Intermediate Hamiltonians for a charge screened by a Gaussian cloud

In the continuum in three dimensions, H = −½∇² + V(r) in atomic units, with V(r) = −erfc(0.25r)/r. Bound the lowest level E with ℓ = 0, by splitting off a solvable Coulomb Hamiltonian H₀ and projecting the rest on N functions. Errors, in brackets, are relative to the binding energy.

Bounds are rounded outwards (lower ones down, upper ones up), and the Sturmians' κ and Z in the safe direction. Errors come from the printed numbers.

Write H = H₀ + W with W > 0. By Cauchy–Schwarz, W ≥ Σ|i⟩(B⁻¹)ᵢⱼ⟨j| for any N functions, where Bᵢⱼ = ⟨i|1/W|j⟩. Bazley takes H₀'s lowest eigenstates, so the levels are bounded below by those of an N×N matrix, but capped at the first level of H₀ that is left out. Ritz's upper bound uses ⟨i|W|j⟩ in place of B⁻¹. Integrals and eigenvalues are enclosed in interval arithmetic, and errors are measured from the middle of a validated node count's interval. The tables give that matrix's lowest eigenvalue, the cap, and the resulting bounds.

For ℓ = 0, −0.234149179 < E < −0.234149178. The base potential −1/r leaves W = 1/r − erfc(0.25r)/r. H₀'s levels begin −0.5, −1/8 and −1/18, and its first two reduced radial functions are r e^(−r) and (1 − r/2)r e^(−r/2). In the first, ⟨1/W⟩ ≈ 3.76851, whose inverse 0.265357 replaces ⟨W⟩ ≈ 0.266533. For N = 2, with normalized functions, B ≈ [[3.768506, −0.2213623], [−0.2213623, 6.457490]] and B⁻¹ ≈ [[0.265893, 0.00911478], [0.00911478, 0.155171]].
N | matrix's lowest | cap | lower | Ritz
1 | −0.234643 | −1/8 | −0.23465 (0.21%) | −0.23346 (0.29%)
2 | −0.234421 | −1/18 | −0.23443 (0.12%) | −0.23396 (0.081%)
3 | −0.234380 | −1/32 | −0.23438 (0.099%) | −0.23402 (0.055%)
4 | −0.234364 | −0.02 | −0.23437 (0.094%) | −0.23403 (0.051%)
6 | −0.234353 | −1/98 | −0.23436 (0.090%) | −0.23404 (0.047%)

Bound Coulomb states are not complete, but the Sturmians Sₙ, which are r e^(−κr) times Laguerre polynomials orthonormal in the weight 1/r, are. With a base −Z/r, they make H₀ + ½κ² diagonal, with entries κ(n + 1) − Z for n = 0, 1, …. Projecting W on Sₙ/r then proves E ≥ −½κ² if that diagonal plus B⁻¹ is positive, and no omitted entry is negative. Any Z ≥ 1 keeps W positive, and Z is taken about as large as the omitted entries allow. The Ritz column uses its own κ, at which −½κ² is its result. For N = 1, κ = 0.6929 and Z = 1.38 give the entries −0.6871 and 0.0058, and B⁻¹ ≈ 0.687156 lifts the first to 0.000056. For N = 2, κ = 0.68505 and Z = 2 give the entries −1.31495, −0.6299 and 0.05515. Then B ≈ [[0.74830810, 0.10609684], [0.10609684, 0.66295400]], and the sum [[0.05242414, −0.2188298], [−0.2188298, 0.9135210]] has determinant 4.1×10⁻⁶.
N | κ | Z | lower | Sturmian Ritz | time
1 | 0.6929 | 1.38 | −0.2401 (2.5%) | −0.167 (29%) | 60 ms
2 | 0.68505 | 2 | −0.23465 (0.21%) | −0.2278 (2.7%) | 0.1 s
3 | 0.684355 | 2.7 | −0.234171 (0.0093%) | −0.23358 (0.24%) | 0.3 s
4 | 0.68432423 | 3.4 | −0.23414983 (0.00028%) | −0.234109 (0.017%) | 0.4 s
From below, three Sturmians beat the best result with six bound states.